Cutting a hexagonal antiprism into fragments: lower bounds in the Hubbard model

The 12 sites have one orbital each, and the 24 bonds are 1–2–…–12, 1–3, 1–11, 1–12, 2–4, 2–12, 3–5, 4–6, 5–7, 6–8, 7–9, 8–10, 9–11 and 10–12. The Hamiltonian is H = −Σ tᵢⱼhᵢⱼ + U Σ nᵢ↑nᵢ↓, where hᵢⱼ = Σσ (c†ᵢσ cⱼσ + h.c.) hops along a bond. The hopping tᵢⱼ is 0.3 on 1–2, 1–12, 2–3, 3–4, 4–5, 5–6, 6–7, 7–8, 8–9, 9–10, 10–11 and 11–12, and 1 on the other bonds, with U = 8.

We bound E₀, the lowest energy of this finite lattice model with 12 electrons, using interacting pieces of at most five sites.

Bounds are rounded outwards (lower ones down, upper ones up). Gaps and percentages come from the printed numbers.

From above, the best determinant found, which breaks spin symmetry with |n↑ − n↓| up to 0.94, gives −3.074 and a Lanczos vector of spin 0 over 853,776 determinants gives E₀ ≤ −4.199, with a hopping energy of −8.00. For a lower bound, put xᵢ = nᵢ − 1 and qᵢ = xᵢ²/2. Since Σxᵢ = 0, the on-site terms equal 8Σqᵢ, and any multiple μΣxᵢ can be subtracted. If H is cut into pieces, E₀ is at least the sum of their lowest eigenvalues, each taken over all electron numbers N and spins S (Anderson's bound).

Start with the stars (a site and its neighbours). Each term is shared equally among those of the 12 pieces that contain it. Here μ = 0. Like pieces share a row.

piece | how many | N, S | energy ≥
−0.075(h₁₂ + h₂₃ + h₃₄ + h₄₅) − (1/3)(h₁₃ + h₂₄ + h₃₅) + 1.6(q₁ + q₂ + q₃ + q₄ + q₅) | 12 | 5, 1/2 | −0.6113

So E₀ ≥ −12×0.6113 = −7.3356. The pieces' ground states disagree: ⟨h₁₃⟩ is 0.95 in {1, 2, 3, 4, 5} but 1.27 in {1, 2, 3, 4, 12} (the symmetry-averaged trial state has 0.65), and ⟨q₁⟩ is 0.046 in {1, 2, 3, 4, 5} but 0.081 in {1, 2, 3, 11, 12} (the trial state has 0.040). Moving a little of a term to the piece where it contributes the higher energy raises the sum.

The next table tunes the shares, then adds a free-electron piece that spans the whole graph (its minimum is −Σ|one-electron levels|), and then lets overlapping pieces trade terms Sᵢ·Sⱼ, xᵢxⱼ and longer hops that cancel in the sum. Each entry has its own tuned μ.

pieces | how many | sites in each | equal | tuned | free piece | trades | gap/hopping energy | seconds
bonds | 24 | 2 | −16.83 | −15.37 | −10.43 | −10.43 | 78% | 0.2
stars | 12 | 5 | −7.34 | −5.23 | −5.23 | −5.21 | 13% | 1.2
connected triples | 48 | 3 | −10.50 | −6.76 | −6.76 | −6.66 | 31% | 0.7
triangles | 12 | 3 | −13.04 | −10.11 | −9.98 | −9.98 | 72% | 0.3
connected sets of four | 96 | 4 | −8.82 | −5.51 | −5.51 | −5.33 | 14% | 3.0
fused triangles (joined in pairs where they share a bond) | 12 | 4 | −10.05 | −10.03 | −9.94 | −9.94 | 72% | 0.3

For the stars, the three steps remove 67%, 0% and 1% of the equal shares' gap. The connected triples end above the fused triangles, although the latter have up to four sites.

Here is a whole certificate on the stars, with the shares from the column “tuned” rounded. Here μ = 0.08. Copies are images under the symmetries of H. A piece's slack is its mean in the symmetry-averaged trial state less its bound.

piece | copies | N, S | energy ≥ | slack
−0.03(h₁₂ + h₄₅) − 0.5(h₁₃ + h₃₅) − 0.12(h₂₃ + h₃₄) + 0.69(q₁ + q₅) + 0.03(q₂ + q₄) + 6.56q₃ − 0.03(x₁ + x₅) − 0.02x₃ | 12 | 5, 1/2 | −0.444 | 0.094

So E₀ ≥ −12×0.444 = −5.328. The best entry in the table of all the cuts gives −5.21 ≤ E₀ ≤ −4.199.